First stop band for sound in a laminate of five layers

Longitudinal waves cross an infinite laminate of period 1, obeying −(p u′)′ = λ w u with λ = (2πν)². Its layers have thicknesses d = 0.1, 0.1, 0.65, 0.05 and 0.1, moduli p = 20, 20, 20, 4 and 5, and densities w = 1.5, 12, 1, 1 and 5. Bound the frequencies ν₁ and ν₂ at the edges of the first gap.

Bounds are rounded outwards (lower ones down, upper ones up). Percentages come from the printed numbers, and those after “at least” are rounded down.

The edges are the two lowest antiperiodic eigenvalues λⱼ = 1/xⱼ, and by Hadamard's theorem the period's transfer matrix has (2 + tr T)/4 = Π(1 − λxⱼ). A layer with r = d/p, m = wd and φ² = λrm multiplies (u, pu′) by [[cos φ, r sin φ/φ], [−λm sin φ/φ, cos φ]]. The running product T is a power series with exact rational coefficients, shown here cut short and rounded:

through layer | r | m | T₁₁ | T₁₂ | T₂₁ | T₂₂
1 | 0.005 | 0.15 | 1 − 0.000375λ + 2.3438×10⁻⁸λ² | 0.005 − 6.2500×10⁻⁷λ | −0.15λ + 1.8750×10⁻⁵λ² | 1 − 0.000375λ + 2.3438×10⁻⁸λ²
2 | 0.005 | 1.2 | 1 − 0.004125λ + 3.4922×10⁻⁶λ² | 0.01 − 0.0000225λ | −1.35λ + 0.0021188λ² | 1 − 0.009375λ + 9.3984×10⁻⁶λ²
3 | 0.0325 | 0.65 | 1 − 0.0585625λ + 0.00028899λ² | 0.0425 − 0.00054724λ | −2λ + 0.021348λ² | 1 − 0.0264375λ + 0.00016453λ²
4 | 0.0125 | 0.05 | 1 − 0.083875λ + 0.00057676λ² | 0.055 − 0.00089229λ | −2.05λ + 0.024906λ² | 1 − 0.028875λ + 0.00020039λ²
5 | 0.02 | 0.5 | 1 − 0.129875λ + 0.0015668λ² | 0.075 − 0.0017781λ | −2.55λ + 0.077927λ² | 1 − 0.061375λ + 0.00084091λ²

The full, unrounded product has
(2 + tr T)/4 ≈ 1 − 0.0478125 λ + 0.000601918 λ² − 2.94276×10⁻⁶ λ³ + 7.57082×10⁻⁹ λ⁴ − 1.20132×10⁻¹¹ λ⁵ + …

The xⱼ are the Green's operator's eigenvalues, all positive, and Newton's identities give its traces sₙ = Σ xⱼⁿ:
s₁ = Σr Σm/4 = 0.075×2.55/4 = 0.0478125
s₂ ≈ 0.0478125 s₁ − 0.000601918 × 2 ≈ 0.00108220
s₃ ≈ 0.0478125 s₂ − 0.000601918 s₁ + 2.94276×10⁻⁶ × 3 ≈ 3.17918×10⁻⁵
s₄ ≈ 0.0478125 s₃ − 0.000601918 s₂ + 2.94276×10⁻⁶ s₁ − 7.57082×10⁻⁹ × 4 ≈ 9.79067×10⁻⁷
s₅ ≈ 0.0478125 s₄ − 0.000601918 s₃ + 2.94276×10⁻⁶ s₂ − 7.57082×10⁻⁹ s₁ + 1.20132×10⁻¹¹ × 5 ≈ 3.05583×10⁻⁸

Since x₁ ≤ s₁, ν₁ ≥ 0.727 (Lyapunov, Krein). The ratio sₙ/sₙ₋₁ bounds x₁ from below, being a weighted mean of the xⱼ. Likewise the roots of (s₃ − xs₂)(s₅ − xs₄) = (s₄ − xs₃)² are Ritz values, and bound x₁ and x₂ from below. From these s₂ to s₅, x² − 0.039811x + 0.00026483 ≈ 0, so x₁ ≥ 0.031368 and x₂ ≥ 0.00844. Each leaves less of s₅ for the other: x₁⁵ + x₂⁵ ≤ s₅, with x₂ ≤ x₁, gives x₁ ≤ 0.031399 and x₂ ≤ 0.0114. The exact traces confirm all four. Without rounding, in terms of ν = 1/(2π√x), and ending at other traces, against a true gap of about 0.7387 (uncertified, from the roots of 2 + tr T):

last trace | ν₁ | ν₂ | share of the gap proved
1 | ≥ 0.727 | ≥ 1.02 | none
2 | [0.877, 1.058] | ≥ 1.04 | none
3 | [0.894, 0.929] | ≥ 1.16 | 31.3%
4 | [0.8974, 0.9032] | [1.30, 2.38] | 53.7%
5 | [0.89819, 0.89862] | [1.49, 1.74] | 80.1%
6 | [0.898279, 0.898307] | [1.595, 1.655] | 94.3%
7 | [0.8982859, 0.8982877] | [1.626, 1.641] | 98.5%
8 | [0.8982863, 0.8982865] | [1.6346, 1.6379] | 99.7%
9 | [0.8982863, 0.8982864] | [1.63642, 1.63717] | 99.9%

Nine traces take 25 ms and forbid 0.8982864 < ν < 1.63642, a band 58% as wide as its central frequency. By their upper bounds, the two edges supply at least 65% and 19% of s₁, and 97% and 2.6% of s₃. The travel time is Σ√(rm) ≈ 0.0274 + 0.0775 + 0.145 + 0.0250 + 0.100, so Bragg's condition gives ν ≈ 1.33, inside the gap.